Bose–Hubbard model on the honeycomb lattice at filling 2

Each site of the infinite honeycomb lattice holds any number of bosons, n = b†b. A site has 3 neighbours.
H = −Σ_⟨ij⟩ K_ij + Σ u_i, with K_ij = b_i†b_j + h.c. and u = 5n(n − 1).
Bound e, the lowest energy per site at mean density ⟨n⟩ = 2.

Bounds and percentage ranges are rounded outwards (lower ends down, upper ends up). Gaps and other percentages come from the printed numbers.

Anderson's bound writes H as a sum of overlapping cluster Hamiltonians h, each at least its lowest level. A chemical potential handles the density: replacing u by v = u − 10.3n shifts e by −20.6. Each h conserves N = Σ n, so small N can be diagonalized (levels at or near the minimum are rounded down, to certified floors). For the tail of large N, h is bounded by a sum of one-site floors, since ±K_ij ≤ n_i + n_j.
A bond has h = −K₁₂ + (1/3)(v₁ + v₂). On |2, 2⟩, |3, 1⟩, |4, 0⟩ (symmetrized) it is [−106/15, −2√3, 0; −2√3, −56/15, −2; 0, −2, 94/15]. For N = 0…4 the lowest levels are 0, −4.433, −7.803, −9.3, −9.3187. For whole n the floor is (5/3)n² − 6.1n ≥ 2n − 143/15 on each end, so h ≥ 2N − 286/15, which is at least −9.0667 from N = 5 on. So e ≥ 20.6 + 3/2 × (−9.3187) ≥ 6.621.

For the star of bonds around a site, let h be 0.63u − 8.33n at the centre, plus the mean of 0.37u − 3.93n − 1.5K over its 3 neighbours. For N = 0…11 the lowest levels are 0, −8.435, −11.338, −13.246, −14.813, −16.04, −16.785, −17.1517, −17.1523, −16.735, −15.929, −14.747. For whole n the floor is 3.15n² − 12.98n ≥ 2n − 17.36 on the centre and (37/60)n² − (182/75)n ≥ 2n − 7.84 on each of 3 tips, so h ≥ 2N − 40.88, which is at least −16.88 from N = 12 on. The stars add up to H with u replaced by u − 12.26n, so e ≥ 24.52 − 17.1523 ≥ 7.367.

Trial states bound e from above. The best Gutzwiller product of one-site states that was found has probabilities P(0), P(1), … ≈ 0.005, 0.195, 0.607, 0.182, 0.011, <0.001, … with |⟨b⟩| = 1.19. From its unrounded amplitudes, on-site energy 12.2162 and hopping −4.2237 give e ≤ 7.993. Products of clusters of 2 sites, holding 1/3 of the bonds, give 7.926. Those of 4 sites, holding 1/2 of the bonds, give 7.887.

In the table, a cluster's bonds first have equal weights within a class, each with its share of its ends. Then each u, n and bond gets its own weight. The chemical potential is optimized for every entry. Sectors up to the listed N are certified one by one, on symmetric states, which hold the lowest level by Perron–Frobenius. A double star is a bond and every bond that touches it. Gaps from the reweighted bounds to 7.887 are relative to T = 4.27, the size of the hopping energy in the cluster product.
clusters | sites | N ≤ | states in the largest sector | e ≥ (equal) | e ≥ (reweighted) | gap | seconds
bonds | 2 | 24 | 13 | 6.622 | 6.622 | 30% | 0.08
stars | 4 | 12 | 102 | 7.335 | 7.368 | 12% | 0.2
double stars | 6 | 21 | 10010 | 7.464 | 7.521 | 8.6% | 3
hexagons | 6 | 17 | 2277 | 7.432 | 7.432 | 11% | 0.3

Once averaged over the lattice's symmetries, a state has the same ⟨n⟩, ⟨u⟩ and ⟨K⟩ throughout each class, and reweighting exploits that. The optimum of the equally weighted double stars has these uncertified averages:
part | averages | its best share of the class's u or K
α: 2 sites of degree 3 | ⟨n⟩ = 2.00, ⟨u⟩ = 12.06 | 0.76
β: 4 sites of degree 1 | ⟨n⟩ = 2.00, ⟨u⟩ = 11.68 | 0.24
1 bond α–α | ⟨K⟩ = 2.76 | 0.35
4 bonds α–β | ⟨K⟩ = 3.02 | 0.65
After reweighting, ⟨u⟩ = 11.97 on sites and ⟨K⟩ = 2.96 on bonds. Leaving the weights of n, of u or of the bonds unoptimized gives 7.486, 7.477 or 7.482. With all weights free, also making equivalent sites agree on every P(n) up to n = 5 adds nothing visible. At the reweighted optimum (7.521) the 6-site cluster has N = 12, and P(n) ≈ 0.004, 0.177, 0.642, 0.169, 0.008, <0.001, … on a site of degree 3, against 0.005, 0.191, 0.615, 0.179, 0.010, <0.001, … in the cluster product. Thus 7.521 ≤ e ≤ 7.887, and the Gutzwiller bound is too high by 2.4% to 12% of T.

With the hopping scaled by s, using reweighted hexagons:
s | e ≥ | Gutzwiller e ≤ | its largest |⟨b⟩|
1/4 | 9.831 | 10.000 | 0
1/2 | 9.320 | 9.770 | 0.89
3/4 | 8.481 | 8.986 | 1.11
5/4 | 6.272 | 6.893 | 1.23
3/2 | 5.048 | 5.725 | 1.26
2 | 2.481 | 3.257 | 1.30
As e is concave in s, the true hopping energy at s = 1 is at least (2.481 − 7.887)/1 = −5.406 and at most (7.887 − 9.32)/0.5 = −2.866.